Is BrMgI linear or bent?

Let ρ be the departure of the Br–Mg–I angle of BrMgI from 180°, in radians, and model the bend as motion in a whole plane with radius ρ. In cm⁻¹,

H = −0.507∇² + V, V = 3511ρ² + 271ρ⁴.

V was fitted to MP2/def2-TZVPP energies along a relaxed scan to ρ = 0.8 (rms error 0.5 cm⁻¹), and K = 0.507 comes from the mass-weighted length of that path's inner part; the rounded numbers define H. Its levels E(n, ℓ) have n radial nodes and angular momentum ℓ. Bound γ = 1 − 4[E(0,1) − E(0,0)]/[E(1,0) − E(0,0)], which is −1 for a harmonic linear molecule and +1 for a rigidly bent one. All claims are about this model, not about experiment.

Bounds, including derived ones, are rounded outwards (lower ones down, upper ones up). Slacks come from the printed numbers.

V is lowest at 180°, with harmonic quantum 2√(0.507·3511) = 84.38. Put t = ρ². The uncertainty relation in sector ℓ is ⟨−∇²⟩⟨t⟩ ≥ (ℓ + 1)², so a line under V(t) gives a bound. V exceeds its tangent at t = b by 271(t − b)². For ℓ = 0, b = 0.01 gives −0.0271 + 2√(0.507·3516.42), so E(0,0) ≥ 84.419. For ℓ = 1, b = 0.02 gives −0.1084 + 4√(0.507·3521.84), so E(0,1) ≥ 168.915. For ℓ = 2, b = 0.04 gives −0.434 + 6√(0.507·3532.68), so E(0,2) ≥ 253.49.

From above, the radial function ρ^p exp(−kt) has ⟨tʲ⟩ = (p + 1)…(p + j)/(2k)ʲ and kinetic energy 2Kk(1 + ℓ²/p), or 2Kk at ℓ = 0. For ℓ = 0, p = 0 and k = 41.7 give kinetic energy 42.28380 and ⟨V⟩ = 42.09832 + 0.07792, so E(0,0) ≤ 84.4601. For ℓ = 1, p = 1 and k = 41.7 give kinetic energy 84.56760 and ⟨V⟩ = 84.19664 + 0.23377, so E(0,1) ≤ 168.9981. For ℓ = 2, p = 2 and k = 41.8 give kinetic energy 127.15560 and ⟨V⟩ = 125.99282 + 0.46531, so E(0,2) ≤ 253.6138.

Barta's bound, the least local energy Hψ/ψ of a nodeless radial function, can follow the shape of V. The function exp(−42.7255t)(1 + 1.52t)^0.71 has local energy

(84.4587 + 257.016t + 174.668t² + 382.439t³ + 626.118t⁴)/(1 + 1.52t)²,

which dips to 84.45870 at t = 0 and 84.45866 at t = 0.025. The table gives its minimum, checked by Sturm's theorem, and each bound's slack, which is its distance to the opposite bound in the last row of the final table, relative to the zero-point energy 84.46.

ℓ | Barta's function | bound | slack | slack of the tangent | slack from above
0 | exp(−42.7255t)(1 + 1.52t)^0.71 | 84.4586 | 0.0017% | 0.049% | 9.4×10⁻⁵%
1 | ρ exp(−43.2255t)(1 + 1.04t)^1.5 | 168.9949 | 0.0036% | 0.098% | 0.00020%
2 | ρ² exp(−44.1776t)(1 + 0.656t)^3.8 | 253.6100 | 0.0042% | 0.15% | 0.00034%

E(1,0) has a node, so Barta's bound does not reach it. Write V = −0.880479 + 3541.894ρ² + 271(ρ² − 0.057)², and replace the square of R = ρ² − 0.057 by RPR ≤ R², where P projects on N states of the oscillator in front, as Bazley and Fox do. That lowers every level and leaves a finite matrix. With Ritz values from above, in N + 1 states:

N | E(0,0) | E(0,1) | E(0,2) | E(1,0) | γ | time
1 | [84.421, 84.461] | [168.920, 168.998] | [253.49, 253.62] | [253.41, 253.70] | [−1.0025, −0.9957] | 10 ms
2 | [84.460021, 84.460022] | [168.99793, 168.99794] | [253.61351, 253.61352] | [253.53, 253.70] | [−1.0001, −0.9980] | 10 ms
3 | [84.460021, 84.460022] | [168.99793, 168.99794] | [253.61351, 253.61352] | [253.69129, 253.69130] | [−0.998164, −0.998162] | 20 ms

So in this model BrMgI is close to the linear limit. E(1,0) − E(0,2), which is zero for an oscillator, lies in [0.077770, 0.077790]; first order in 271ρ⁴ gives 2·271·0.507/3511 = 0.0783.

Gaps and ratios use the printed bounds unless stated. Intermediate decimals and uncertified values are each rounded from full precision. The verdict uses the row N = 3.